A particle in a convex pentagon

The vertices are A(0, 0), B(7, 0), C(8, 2), D(2, 3) and E(1, 2). Bound the lowest eigenvalue λ of the continuum −∇² with hard walls.

Bounds are rounded outwards (lower ones down, upper ones up), and mean energies are rounded up. Gaps and errors come from the printed bounds.

Each side has a linear function d that vanishes on it, and a point's distance from it is d/|∇d|.

side | function | length | value at (3, 3/2) | length/distance
AB | d₁ = y | 7 | 3/2 | 14/3
BC | d₂ = y + 14 − 2x | √5 | 19/2 | 10/19
CD | d₃ = 20 − x − 6y | √37 | 8 | 37/8
DE | d₄ = x + 1 − y | √2 | 5/2 | 4/5
EA | d₅ = 2x − y | √5 | 9/2 | 10/9

The area is S = 17.5, the perimeter P = 18.969, and the last column adds up to Q = 11.729. As 7d₁ + d₃ + d₄ = 21, the inradius is R ≤ 21/(7 + √37 + √2) ≤ 1.449. With j = 2.4048255… the first zero of J₀, the classical inequalities for convex regions give:

name | inequality | bound
Hersch | λ ≥ (π/2R)² | 1.175
Makai | λ ≥ (πP/4S)² | 0.7247
Faber–Krahn | λ ≥ πj²/S | 1.038
Pólya–Szegő | λ ≤ j²Q/2S | 1.939
Pólya | λ ≤ (πP/2S)² | 2.900

Next, |∇ψ|² = (∂yψ)² + (∂xψ)². The longest chords in these directions are 3×(0, 1) (between D and (2, 0)) and 7×(1, 0) (between E and C). On a chord t×v, the squared derivative along v costs at least π²/t², so λ ≥ π²(1/9 + 1/49) ≥ 1.298.

Barta's bound is the infimum of −∇²φ/φ for a positive φ. With φ = d₁ d₃ d₅^0.5 that ratio is

1.25/d₅² + 12/(d₁d₃) + 1/(d₁d₅) − 4/(d₃d₅).

Exact Bernstein coefficients on 8 triangles show it to be at least 1.08. At (2.7, 1.6), where d = (1.6, 10.2, 7.7, 2.1, 3.8), it is 1.088. This bound is below Hersch's.

Crouzeix–Raviart elements prove λ₂ ≥ 2.40, so Temple's bound is mean − variance/(2.40 − mean). The trial states are d₁d₂d₃d₄d₅ times a polynomial. The mean energy and variance below belong to the polynomial that is best for Temple, and Rayleigh's upper bound has its own.

degree | terms | mean | variance | Temple | Rayleigh | gap/Rayleigh | time
0 | 1 | 1.882 | 1.28 | no bound | 1.882 | – | 5 ms
1 | 3 | 1.7982 | 0.887 | 0.324 | 1.765 | 82% | 9 ms
2 | 6 | 1.753 | 0.235 | 1.389 | 1.680 | 17% | 8 ms
4 | 15 | 1.845 | 0.1585 | 1.559 | 1.651 | 5.6% | 10 ms
6 | 28 | 1.862 | 0.146 | 1.590 | 1.642 | 3.2% | 20 ms
8 | 45 | 1.864 | 0.141 | 1.600 | 1.6389 | 2.4% | 30 ms

Lehmann–Goerisch with 581 quintic finite-element functions gives 1.636343 ≤ λ ≤ 1.636346. Measured from the latter, Temple's error at degree 8 is about 14 times Rayleigh's. At E, with 161.6°, ψ grows as r^1.11, but these polynomials as r².